Three strictly correlated electrons in a dome-shaped dot

In the continuous plane, three electrons have a density ρ ∝ (1 − r²/4) for r < 2. Pairs at distance d repel with w = 1/√(d² + 1). V is the least mean repulsion of any plan, a joint distribution of the 3 positions with density ρ.

Bounds on V are rounded outwards (lower ones down, upper ones up), and percentages come from the printed numbers.

A first bound uses only ∫r²ρ = 3·(4/3) = 4. As Σ_{i<j} d² = 3Σ|r_i|² − |Σr_i|², the mean d² of the 3 pairs is at most 1·4 = 4, and since w is falling and convex in d², V is at least 3 times w at that d²: V ≥ 1.34.

Upper bounds. The mean number N(r) within r is 1, 2 at r = 0.857, 1.30. Cut ρ into 1200 thin annuli of equal weight, deal them into 400 equally likely configurations, optimize each one's angles and rotate it at random. Placing electrons at N(r) = t, 1 + t, 2 + t for 0 < t < 1 gives V ≤ 1.44510, the zigzag t, 2 − t, 2 + t gives 1.43236, and annealing the deal gives 1.42886 (2 s).

Lower bounds. Suppose w ≥ g = u(r) + u(r′) + Σ_{l≤L} K_l(r, r′) cos lθ at all radii and mutual angles θ, where each kernel K_l is positive semidefinite. Summed over all pairs and self-pairs, its term is a sum of squared multipole moments, which average at least those of ρ (zero for l > 0). So V ≥ 2∫ρu + ½∬ρρK₀ − ½Σ∫ρK_l(r, r). A semidefinite program finds g in 16 radial splines, and interval arithmetic checks it everywhere, lowering it slightly where needed. Gaps to the best plan are relative to its repulsion:
L | unknowns | V ≥ | gap | time | g at r = r′ = 1.1
0 | 136 | 1.30366 | 8.8% | 5 s | 0.414
1 | 272 | 1.42846 | 0.028% | 6 s | 0.524 + 0.118 cos θ
2 | 408 | no gain | 0.028% | 6 s | 0.524 + 0.118 cos θ
3 | 544 | no gain | 0.028% | 6 s | 0.524 + 0.119 cos θ
Terms of g under 0.0005 in size are left out.

So 1.42846 ≤ V ≤ 1.42886. What follows is uncertified.

The bound's derivative approximates the Kantorovich potential v = δV/δρ; a trap −v would balance the repulsion. The last three columns are averages over the best plan, for an electron at r and for the count within r:
r | N(r) | ρ | v − v(1.7) | outward force | distance to nearest neighbour | count's variance
0.37 | 0.20 | 0.46 | 0.458 | 0.28 | 1.5 | 0.16
0.65 | 0.60 | 0.43 | 0.369 | 0.35 | 1.4 | 0.24
0.81 | 0.90 | 0.40 | 0.311 | 0.37 | 1.5 | 0.29
0.95 | 1.20 | 0.37 | 0.259 | 0.37 | 1.6 | 0.21
1.1 | 1.54 | 0.33 | 0.204 | 0.37 | 1.7 | 0.36
1.2 | 1.77 | 0.31 | 0.168 | 0.36 | 1.7 | 0.57
1.3 | 2.00 | 0.28 | 0.132 | 0.35 | 1.6 | 0.57
1.5 | 2.43 | 0.21 | 0.0638 | 0.33 | 1.6 | 0.41
1.7 | 2.77 | 0.13 | 0 | 0.31 | 2.0 | 0.18

How closely the rounded series for g follow w at r = r′ = 1.1:
θ | w | L = 1
15° | 0.961 | 0.638
30° | 0.869 | 0.626
45° | 0.765 | 0.607
60° | 0.673 | 0.583
75° | 0.598 | 0.555
90° | 0.541 | 0.524
105° | 0.497 | 0.493
120° | 0.465 | 0.465
150° | 0.426 | 0.422
180° | 0.414 | 0.406

Each program's dual is a relaxed pair distribution. In any plan 3 + 2⟨Σ_{i<j} cos lθ⟩ is a mean square, but these distributions need to keep it nonnegative only for l ≤ L:
l | L = 1 | plan
1 | 0.1 | 0.05
2 | 0.1 | 0.1
3 | 8 | 8
4 | 0.2 | 0.7
5 | 0.8 | 0.5
6 | 8 | 7

Some of the plan's configurations, as radii and angles from the outermost, with their repulsion before rounding:
1.6 at 0°, 1.4 at 140°, 0.26 at 257°: repulsion 1.38
1.7 at 0°, 1.1 at 126°, 0.45 at 252°: repulsion 1.42
1.3 at 0°, 1.3 at 123°, 0.59 at 241°: repulsion 1.45
1.9 at 0°, 0.73 at 113°, 0.71 at 248°: repulsion 1.40
1.1 at 0°, 1.1 at 120°, 0.81 at 240°: repulsion 1.48